Proving the ground-state spin of a ligand-bridged pair of spin-1 ions, with a hole as the crystal field varies

The cluster has five orbitals and five electrons, with model parameters in eV:
- ions A and B: orbitals d₁ and d₂ at ε = −4.8; U = 4, J = 0.6
- ligand L: orbital p at ε = 0; no interaction
Each atom has Σ εᵢnᵢ + U Σ nᵢ↑nᵢ↓, plus Kanamori's (U − 5J/2)nᵢnⱼ − 2J Sᵢ·Sⱼ + J(c†ᵢ↑c†ᵢ↓cⱼ↓cⱼ↑ + h.c.) for each pair of its orbitals. The hopping −t Σσ (c†ᵢσ cⱼσ + h.c.) has t = 1.2 for A(d₁)–L(p) and B(d₁)–L(p).

Let H(λ) be this Hamiltonian with λ eV added to the levels of A(d₂) and B(d₂). E(S) is the finite model's lowest energy with five electrons and total spin S. Which spin is lowest at each point of 1 ≤ λ ≤ 3?

Lower bounds are rounded down (after a tiny safety margin that can shift even round values), intervals where the spin is proved are rounded inwards, and those that contain a crossing outwards. Percentages come from the printed intervals.

Values on a grid prove nothing in between, but each E is a minimum of functions linear in λ, and so is concave. It therefore lies above the chord through any two lower bounds, between their points, and below the straight line ⟨H(λ)⟩ of any one trial state, whose slope is that state's occupation of the raised orbitals. The lower bounds below come from verified Cholesky factorizations (the numbers of multiplets are 75 for S = 1/2 and 24 for S = 3/2; 0.08 s in all), and the lines from the lowest state at each point, rounded upwards.

λ | E(1/2) ≥ | line above E(1/2) | E(3/2) ≥ | line above E(3/2) | other spins ≥
1 | −14.6695 | −16.6694 + 2.0001λ | −14.8704 | −16.8703 + 2.0001λ | −12.8001
1.5 | −13.6695 | −16.6694 + 2.0001λ | −13.8704 | −16.8703 + 2.0001λ | −11.8001
1.73 | −13.3967 | −15.1905 + 1.037λ | −13.4104 | −16.8703 + 2.0001λ | −11.3401
2 | −13.1180 | −15.1744 + 1.0283λ | −12.8704 | −16.8703 + 2.0001λ | −10.8001
3 | −12.6363 | −12.7277 + 0.0305λ | −11.0375 | −14.0647 + 1.0091λ | −8.8001

The lines above E(1/2) from λ = 2 and 3 meet at λ ≈ 2.45209, at a height of −12.6529. The nearest rival chord, under E(3/2), is at −12.0418 there and clears both ends too, so S = 1/2 on that whole interval. Between λ = 1.73 and 2, the chord under E(1/2) minus the line −16.8703 + 2.0001λ above E(3/2) goes from 0.013427 to −0.2479, which gives S = 3/2 from 1.73 up to 1.74387. Between λ = 2 and 1.73, the chord under E(3/2) minus the line −15.1744 + 1.0283λ above E(1/2) goes from 0.2474 to −0.014959, which gives S = 1/2 from 2 down to 1.746. The points were chosen one at a time, each near the middle of a long stretch that was still open. Using every interval's chords and the lines from its two ends, they decide this much:

point added | proved | share of the range left open
1 and 3 | S = 3/2 on (1, 1.2); S = 1/2 on (2.16, 3) | 48%
1.5 | S = 3/2 on (1, 1.65); S = 1/2 on (2.14, 3) | 25%
2 | S = 3/2 on (1, 1.723); S = 1/2 on (1.746, 3) | 1.2%
1.73 | S = 3/2 on (1, 1.74387); S = 1/2 on (1.74445, 3) | 0.029%

The quartet and the doublet cross somewhere in 1.74387 ≤ λ ≤ 1.74445. At λ = 1.73 their lines' slopes are 2.0001 and 1.037, so raising λ favours the doublet.